Moment hierarchy for the spin-1/2 Heisenberg model on the trellis lattice with centred squares, J = (1, 1, 1, 1)

Spins 1/2 sit on the infinite trellis lattice with centred squares. Its 2D cell has three sites (A1, A2, B), and A1(1,0) is A1 shifted by (1,0) cells. Each cell's nine bonds form four symmetry classes:
class 1, J₁ = 1: A1–A1(1,0), A2–A2(1,0) (making chains)
class 2, J₂ = 1: A1–A2(0,−1), A1–A2(1,−1) (making chains)
class 3, J₃ = 1: A1–A2 (making dimers)
class 4, J₄ = 1: A1–B, A1–B(1,0), A2–B, A2–B(1,0) (spokes, making one-dimensional strands)
H = Σ J Sᵢ·Sⱼ counts each bond once, with ħ = 1. Bound the ground-state energy per site, e.

Bounds and proved ranges are rounded outwards (lower ends down, upper ends up), and a tiny safety margin can shift even round values. Gaps and percentages come from the printed numbers.

Let c₁, c₂, c₃, c₄ be the means of ⟨S·S⟩ over each class. Then e = (2/3)c₁ + (2/3)c₂ + (1/3)c₃ + (4/3)c₄. Adding angular momenta shows c₁ + 2c₂ ≥ −3/4 on a triangle (A1, A1(−1,0), A2(0,−1)), c₁ + 2c₄ ≥ −3/4 on a triangle (A1, B, A1(−1,0)) and c₃ + 2c₄ ≥ −3/4 on a triangle (A1, A2, B). Multiplying by 1/3, 1/3 and 1/3 and summing gives e ≥ −0.7500.

Any state bounds e from above. These repeat a unit along the given cell vectors, perhaps with commuting or disjoint gates on top, so that interval arithmetic can evaluate them on the infinite lattice.
optimized unit | repeated by | e ≤
twelve unentangled spins | (2,0) (1,−2) | −0.3333
twelve spins with 36 commuting gates exp(−iθSᶻSᶻ), one a bond, in local axes | (2,0) (1,−2) | −0.4667
one 15-site cluster | (3,−1) (2,1) | −0.4723
one 12-site cluster joined by three 4-site gates | (2,0) (1,−2) | −0.4969

The matrix ⟨P†Q⟩ over any list of operators is positive semidefinite in every state. A ground state averaged over symmetries keeps its energy, so entries can be equated under translations and 4 point operations, and many vanish or coincide by spin symmetries and time reversal. Optimizing over the remaining entries, or moments, is a semidefinite program, whose dual certificate is verified in interval arithmetic. Lists are centred on A1 and B, with 1 included, and reach is the sum of an operator's sites' distances from the centre, in bonds. For example, with A1, A1(1,0), A2(0,−1) as sites 0 to 2, the matrix's real part, summed over components, includes
P \ Q | S₀ | S₁ | S₂ | iS₀×S₁ | iS₀×S₂
S₀ | 3/4 | c₁ | c₂ | −c₁ | −c₂
S₁ | c₁ | 3/4 | ⟨S₁·S₂⟩ | c₁ | 0
S₂ | c₂ | ⟨S₁·S₂⟩ | 3/4 | 0 | c₂
iS₀×S₁ | −c₁ | c₁ | 0 | 3/8 − (1/2)c₁ | (1/2)⟨S₁·S₂⟩
iS₀×S₂ | −c₂ | 0 | c₂ | (1/2)⟨S₁·S₂⟩ | 3/8 − (1/2)c₂

rung | operators added (how many at each centre) | moments | e ≥ | relative gap to −0.4969 | uncertified c₁, c₂, c₃, c₄ | seconds
1 | Sᵢ to reach 1 (8+5) | 12 | −1.0493 | 111% | −0.370, −0.305, −0.380, −0.355 | <0.1
2 | Sᵢ to reach 2 (23+17) | 41 | −1.0478 | 111% | −0.345, −0.312, −0.418, −0.353 | <0.1
3 | Sᵢ·Sⱼ on bonds to reach 3 (36+24) | 162 | −0.7501 | 51% | −0.250, −0.250, −0.250, −0.250 | <0.1
4 | Sᵢ×Sⱼ on bonds to reach 4 (52+38) | 533 | −0.6166 | 24% | −0.165, −0.192, −0.155, −0.245 | 0.2
5 | rank-2 SᵢSⱼ on bonds to reach 3 (36+24) | 533 | −0.6166 | 24% | −0.165, −0.192, −0.155, −0.245 | 0.2
6 | products of spins two steps apart to reach 2 (87+42) | 1387 | −0.6039 | 22% | −0.144, −0.193, −0.136, −0.250 | 1
7 | three-spin products to reach 2 (84+24) | 1387 | −0.5925 | 19% | −0.132, −0.200, −0.130, −0.246 | 2
8 | Sᵢ to reach 3 (45+41); Sᵢ×Sⱼ on bonds to reach 6 (111+102); three-spin products to reach 3 (200+104) | 4413 | −0.5800 | 17% | −0.128, −0.195, −0.124, −0.242 | 30
Rank 2 is the symmetric traceless part of the tensor product, and pairs two steps apart get all three products. Three-spin products live on connected triples, as Sᵢ(Sⱼ·Sₖ) and Sᵢ·(Sⱼ×Sₖ). The levels of a five-arm star require 2c₁ + c₃ + 2c₄ ≥ −1.75, but rungs 1 and 2 have −1.830 and −1.814. Rung 3 has −1.250.

Starting from rung 7's −0.5925, each group of operators is either dropped or extended by one shell, and the extensions' gains were used to choose rung 8:
operators | e ≥ if dropped | next reach (how many) | moments | e ≥ if extended
Sᵢ | −0.6018 | 3 (45+41) | 1809 | −0.5908
Sᵢ·Sⱼ on bonds | −0.5935 | 4 (52+38) | 1572 | −0.5919
Sᵢ×Sⱼ on bonds | −0.6024 | 5 (88+72) | 2195 | −0.5868
rank-2 SᵢSⱼ on bonds | −0.5925 | 4 (52+38) | 1572 | −0.5925
products of spins two steps apart | −0.6002 | 3 (189+114) | 2606 | −0.5894
three-spin products | −0.6039 | 3 (200+104) | 2285 | −0.5838
Dropping three-spin products costs most, 0.0114 or 12% of that rung's gap. Of the extensions that were run, that of three-spin products gains most, 0.0087 or 9.1% of that rung's gap. Adding Sᵢ·Sⱼ on bonds gained 0.2977 at first, but only 0.001 of that is lost by dropping them now.

Rung 8 raises the −0.7500 worked out above to −0.5800, with a separate certificate that isn't printed. So −0.5800 ≤ e ≤ −0.4969, which is 0.1636 to 0.2467 below the unentangled state's −0.3333. Diagonalizing 18 sites with periods (3,0) (1,−2) gives an uncertified −0.5437. Minimizing and maximizing a mean under rung 7 and e ≤ −0.4969 bounds it too.
symmetry-averaged mean | rung 8, uncertified | best trial state | proved range
c₁ | −0.128 | −0.137 | −0.410 to 0.210
c₂ | −0.195 | −0.122 | −0.413 to 0.034
c₃ | −0.124 | −0.153 | not run
c₄ | −0.242 | −0.205 | −0.354 to −0.056
S·S on A1–B(1,−1) (2 steps) | 0.133 | not run | −0.267 to 0.246
S·S on A1–A2(1,0) (2 steps) | 0.154 | not run | ≥ −0.154
S·S on A1–A2(2,0) (3 steps) | −0.048 | not run | ≥ −0.484
S·S on A1–B(0,1) (3 steps) | 0.054 | not run | not run
S·S on A1–B(2,1) (4 steps) | 0.035 | not run | not run

At other values of J₃, rung 7 and a state with commuting gates, its repeating unit and angles chosen afresh for each row, give these bounds, beside the rung's uncertified means:
J₃ | e ≥ | e ≤ | relative gap | c₁ | c₂ | c₃ | c₄ | S·S on A1–B(1,−1)
0.25 | −0.5871 | −0.4776 | 23% | −0.02 | −0.28 | 0.09 | −0.30 | 0.18
0.5 | −0.5827 | −0.4692 | 24% | −0.06 | −0.26 | 0.01 | −0.28 | 0.16
0.75 | −0.5846 | −0.4604 | 27% | −0.10 | −0.23 | −0.06 | −0.27 | 0.15
1.25 | −0.6063 | −0.4808 | 26% | −0.16 | −0.18 | −0.20 | −0.22 | 0.13
1.5 | −0.6257 | −0.5012 | 25% | −0.19 | −0.16 | −0.26 | −0.20 | 0.12
2 | −0.6799 | −0.5572 | 22% | −0.21 | −0.13 | −0.38 | −0.15 | 0.10